Li₃H⁹⁺ as a centred triangle, lowest π state: a lower bound from the local energy, built term by term

An electron moves around these fixed nuclei, with positions (x, y, z) in bohr:
  1: charge 1 at (0, 0, 0)
  2: charge 3 at (1.8, 0, 0)
  3: charge 3 at (−0.9, 1.56, 0)
  4: charge 3 at (−0.9, −1.56, 0)
E is the lowest level that is odd in z. In atomic units, without the constant repulsion between the nuclei, H = −∇²/2 + V, where V is the sum over the nuclei of −(charge)/(distance from the nucleus). The lowest such state is χ = z times a positive function, as it has no nodes beyond those that its symmetry forces. Since ∇²χ = 0, ∇²(χf) = χΔf, where Δf = ∇²f + 2∇χ·∇f/χ.
A variational calculation with many Gaussians gives E ≈ −3.8990 (computed). The task is to prove a lower bound without a basis set.

Terms that are alike share a coefficient, and are written as sums:
  Σ is over all the nuclei
  Σ_A is over nucleus 1
  Σ_B is over nuclei 2, 3 and 4
  Σ_K is over the pairs (1, 2), (1, 3) and (1, 4), 1.8 apart
Inside a sum, a is the electron's distance from the first nucleus and b from the second. So |∇a| = 1 and Δa = 4/a, and c = ∇a·∇b is the cosine of the angle between the directions to the two nuclei. Also r² = x² + y² + z².

The local energy of φ = χ exp(−S) is
  W = Hφ/φ = V + ΔS/2 − |∇S|²/2.
For any state ψ of this symmetry, integration by parts gives ⟨ψ|H − W|ψ⟩ = ∫|∇ψ − ψ∇φ/φ|²/2 ≥ 0, so E ≥ inf W (Barta's inequality). Here S must be finite inside the region. It may have cusps, but no kink across a surface, which would add a delta function to W. W is concave in the coefficients of S, so optimizing them is a convex problem with one constraint for each configuration, and only a few constraints are active. Adding a multiple of f to S changes W at the rate Δf/2 − ∇S·∇f. It can raise the best bound by at most its coefficient times the sum of these rates, weighted by the active constraints' Lagrange multipliers. Limits are for ε → 0⁺. Where W diverges, the constraint is that its leading coefficient is not negative, and the rates are those of that coefficient. The rates use the printed coefficients. Multipliers and optimized values are only computed. The multipliers add up to 1, apart from those where W diverges, and negligible ones are left out. “Proved” means that W ≥ the bound was verified for all configurations by interval arithmetic on boxes, with 1/r as a coordinate far away, and with each pole bounded through its coefficient. Proved bounds are rounded down, and the gaps and their percentages come from the bounds and E as printed.

Start with S = α Σ_A(a) + β Σ_B(a), a product of orbitals on all the nuclei. W's poles at the nuclei must not be negative, so α ≥ 1/2 and β ≥ 3/2. But far away all the ∇a are parallel, so |∇S|² tends to at least 25, and the best bound is only −25/2. S needs each cusp only near its own nucleus.

Each new term comes from a scan of simple ones, with additive constants sized from the variational calculation. Every candidate in turn is added, with all the coefficients roughly optimized, and one is picked by how close its bound comes to the computed E, with a penalty for a long formula. The other candidates shown are sampled afterwards, favouring those that gain, but leaving out any that beat it or nearly tie. Pairs of the candidates shown are tried too, though some may be skipped. A pair is kept only if it looks clearly better than those tried that include the term picked and have no tiny coefficient. The search also tries dropping a term that it added earlier, or changing any additive constant in it. These tries are reported only when they are adopted.

Round 1. About 150 candidates are tried for a term γf, including these:
  f = ln(Σ(exp(−0.8a))), for which, with m for the sum, ∇m = Σ((−0.8 exp(−0.8a))∇a), Δm = Σ((0.64 − 3.2/a) exp(−0.8a)) and Δf = Δm/m − |∇m|²/m².
  f = √(5 + r²), Δf = 5/√(5 + r²) − r²/((5 + r²)√(5 + r²)).
  f = ln(1.5 Σ_A(exp(−3a)) + Σ_B(exp(−3a))).
  f = Σ_K((a − b)³), Δf = Σ_K(−12a²/b + 48a + 12b²/a − 48b − 12ac + 12bc).
With all the coefficients optimized again:
  f | best γ | bound
  ln(Σ(exp(−0.8a))) | −2.3 | −3.95
  √(5 + r²) | −4.5 | −4.35
  ln(1.5 Σ_A(exp(−3a)) + Σ_B(exp(−3a))) | −0.32 | −4.37
  Σ_K((a − b)³) | no gain (meaning under about 1% of what is left to gain)
Keep ln(Σ(exp(−0.8a))), so that S = α Σ_A(a) + β Σ_B(a) + γ ln(Σ(exp(−0.8a))).
With γ = −2.26, β = 0.31 and α = −0.4, E ≥ −3.953 is proved, which leaves a gap of 0.054 to the computed E.
At the optimum, the active constraints are:
  (1) (0.02, 0, 1.19), 1.2 from nucleus 1: multiplier 0.82
  (2) (2.5, 0, 0), 0.70 from nucleus 2: multiplier 0.15
  (3) (0.8, 0, 1), 1.3 from nucleus 1: multiplier 0.03

Round 2. About 130 candidates are tried for a term δf, including these:
  f = (x³ − 3xy²)/(5 + r²)², Δf = −44x³/(5 + r²)³ + 132xy²/(5 + r²)³ + 24r²x³/(5 + r²)⁴ − 72r²xy²/(5 + r²)⁴.
  f = ln(Σ(1/(3 + a)²)), for which, with m for the sum, ∇m = Σ((−2/(3 + a)³)∇a), Δm = Σ(6/(3 + a)⁴ − 8/(a(3 + a)³)) and Δf = Δm/m − |∇m|²/m².
  f = Σ_K(ab/(0.5 + a + b)), Δf = Σ_K(4a/(b(0.5 + a + b)) + 4b/(a(0.5 + a + b)) + 2c/(0.5 + a + b) − 2a(3 + c)/(0.5 + a + b)² − 2b(3 + c)/(0.5 + a + b)² + 4ab(1 + c)/(0.5 + a + b)³).
  f = Σ_K((a − b)²), Δf = Σ_K(20 − 8a/b − 8b/a − 4c).
With all the coefficients optimized again:
  f | rates at (1), (2), (3) | weighted sum | best δ | bound
  (x³ − 3xy²)/(5 + r²)² | −0.00000072, −0.26, −0.035 | −0.040 | −0.35 | −3.940
  ln(Σ(1/(3 + a)²)) | 0.017, 0.15, −0.058 | 0.035 | 0.94 | −3.927
  Σ_K(ab/(0.5 + a + b)) | 0.12, −1.4, 0.32 | −0.10 | −0.15 | −3.941
  Σ_K((a − b)²) | 2.1, −7.3, 1.6 | 0.68 | 0.037 | −3.930
Keep ln(Σ(1/(3 + a)²)), so that S = α Σ_A(a) + β Σ_B(a) + γ ln(Σ(exp(−0.8a))) + δ ln(Σ(1/(3 + a)²)).
With δ = 0.9, γ = −2.62, β = 0.343 and α = −0.378, E ≥ −3.929 is proved, which leaves a gap of 0.030.
At the optimum, the active constraints are:
  (1) (0, 0, 1.6), 1.6 from nucleus 1: multiplier 0.68
  (2) (0.9, 0, 0), 0.90 from nuclei 1 and 2: multiplier 0.21
  (3) (2.41, 0, 0), 0.61 from nucleus 2: multiplier 0.11

Round 3. About 110 candidates are tried for a term ηf, including these:
  f = ln(Σ(1/(0.5 + a)⁴)), for which, with m for the sum, ∇m = Σ((−4/(0.5 + a)⁵)∇a), Δm = Σ(20/(0.5 + a)⁶ − 16/(a(0.5 + a)⁵)) and Δf = Δm/m − |∇m|²/m².
  f = ln(0.7 Σ_A(exp(−3a)) + Σ_B(exp(−3a))).
  f = (x³ − 3xy²)/(5 + r²)².
  f = 1/Σ(1/(0.5 + a)), for which, with m for the sum, ∇m = Σ((−1/(0.5 + a)²)∇a), Δm = Σ(2/(0.5 + a)³ − 4/(a(0.5 + a)²)) and Δf = 2|∇m|²/m³ − Δm/m².
With all the coefficients optimized again:
  f | rates at (1), (2), (3) | weighted sum | best η | bound
  ln(Σ(1/(0.5 + a)⁴)) | 1.4, −1.2, −1.8 | 0.50 | 0.0042 | −3.9252
  ln(0.7 Σ_A(exp(−3a)) + Σ_B(exp(−3a))) | 2.0, −2.3, −3.0 | 0.55 | 0.0078 | −3.9227
  (x³ − 3xy²)/(5 + r²)² | 0, −0.080, −0.27 | −0.047 | −0.30 | −3.9168
  1/Σ(1/(0.5 + a)) | −0.130, 0.368, 0.0997 | −0.00015 | no gain
Keep (x³ − 3xy²)/(5 + r²)², so that S = α Σ_A(a) + β Σ_B(a) + γ ln(Σ(exp(−0.8a))) + δ ln(Σ(1/(3 + a)²)) + η(x³ − 3xy²)/(5 + r²)².
With η = −0.3, δ = 0.8, γ = −2.502, β = 0.363 and α = −0.383, E ≥ −3.9174 is proved, which leaves a gap of 0.018.
At the optimum, the active constraints are:
  (1) (0.01, 0, 1.37), 1.4 from nucleus 1: multiplier 0.73
  (2) (2.2, 1.3, 0), 1.4 from nucleus 2: multiplier 0.13
  (3) (0.7, 0, 0), 0.70 from nucleus 1: multiplier 0.11
  (4) (2.04, 0, 0), 0.24 from nucleus 2: multiplier 0.03

Round 4. About 110 candidates are tried for a term ζf, including these:
  f = ln(0.5 Σ_A(exp(−2a)) + Σ_B(exp(−2a))).
  f = 1/(2 + r²), Δf = 8r²/(2 + r²)³ − 10/(2 + r²)².
  f = ln(30 Σ_A(exp(−3a)) + Σ_B(exp(−3a))).
  f = Σ_K(b/(1 + a)), Δf = Σ_K(4/(b(1 + a)) − 4b/(a(1 + a)²) − 2c/(1 + a)² + 2b/(1 + a)³).
The rates are left out, because not all their weighted sums are reliable.
With all the coefficients optimized again:
  f | best ζ | bound
  ln(0.5 Σ_A(exp(−2a)) + Σ_B(exp(−2a))) | 0.034 | −3.9111
  1/(2 + r²) | 0.18 | −3.9155
  ln(30 Σ_A(exp(−3a)) + Σ_B(exp(−3a))) | −0.012 | −3.9109
  Σ_K(b/(1 + a)) | 0.012 | −3.9162
Keep ln(30 Σ_A(exp(−3a)) + Σ_B(exp(−3a))), so that S = α Σ_A(a) + β Σ_B(a) + γ ln(Σ(exp(−0.8a))) + δ ln(Σ(1/(3 + a)²)) + η(x³ − 3xy²)/(5 + r²)² + ζ ln(30 Σ_A(exp(−3a)) + Σ_B(exp(−3a))).
With ζ = −0.012, η = −0.23, δ = 0.8, γ = −2.453, β = 0.364 and α = −0.389, E ≥ −3.9112 is proved, which leaves a gap of 0.012.
At the optimum, the active constraints are:
  (1) (0.01, 0, 1.55), 1.6 from nucleus 1: multiplier 0.398
  (2) (2.1, 1.2, 0), 1.2 from nucleus 2: multiplier 0.28
  (3) (0.9, 0, 0), 0.90 from nuclei 1 and 2: multiplier 0.22
  (4) (1.61, 0, 0.94), 0.96 from nucleus 2: multiplier 0.1
  (5) (2.2, 0, 0), 0.40 from nucleus 2: multiplier 0.002

Round 5. About 90 candidates are tried for a term κf, including these:
  f = ln(Σ(1/(0.5 + a)⁴)).
  f = Σ_K(1/(5 + ab)), Δf = Σ_K(−4a/(b(5 + ab)²) − 4b/(a(5 + ab)²) − 2c/(5 + ab)² + 2a²/(5 + ab)³ + 2b²/(5 + ab)³ + 4abc/(5 + ab)³).
  f = Σ_K(1/(a + b)), Δf = Σ_K(−4/(a(a + b)²) − 4/(b(a + b)²) + 4(1 + c)/(a + b)³).
  f = 1/Σ(1/(0.5 + a)).
With all the coefficients optimized again:
  f | rates at (1), (2), (3), (4), (5) | weighted sum | best κ | bound
  ln(Σ(1/(0.5 + a)⁴)) | 1.3, 1.4, −1.2, −0.031, −9.6 | 0.62 | 0.0033 | −3.9096
  Σ_K(1/(5 + ab)) | 0.0832, 0.118, −0.292, 0.0374, −0.0425 | 0.0056 | 0.52 | −3.9083
  Σ_K(1/(a + b)) | 0.28, 0.30, −1.7, 0.18, 0.22 | −0.16 | −0.035 | −3.9073
  1/Σ(1/(0.5 + a)) | −0.116, −0.187, 0.368, −0.00180, 0.693 | −0.016 | −0.094 | −3.9101
Keep Σ_K(1/(a + b)), so that S = α Σ_A(a) + β Σ_B(a) + γ ln(Σ(exp(−0.8a))) + δ ln(Σ(1/(3 + a)²)) + η(x³ − 3xy²)/(5 + r²)² + ζ ln(30 Σ_A(exp(−3a)) + Σ_B(exp(−3a))) + κ Σ_K(1/(a + b)).
With κ = −0.035, ζ = −0.016, η = −0.23, δ = 1.04, γ = −2.515, β = 0.3849 and α = −0.4192, E ≥ −3.9076 is proved, which leaves a gap of 0.0086.

In all, S = −0.4192 Σ_A(a) + 0.3849 Σ_B(a) − 2.515 ln(Σ(exp(−0.8a))) + 1.04 ln(Σ(1/(3 + a)²)) − 0.23(x³ − 3xy²)/(5 + r²)² − 0.016 ln(30 Σ_A(exp(−3a)) + Σ_B(exp(−3a))) − 0.035 Σ_K(1/(a + b))
gives E ≥ −3.9076. The gap is 0.22% of the binding energy, −E.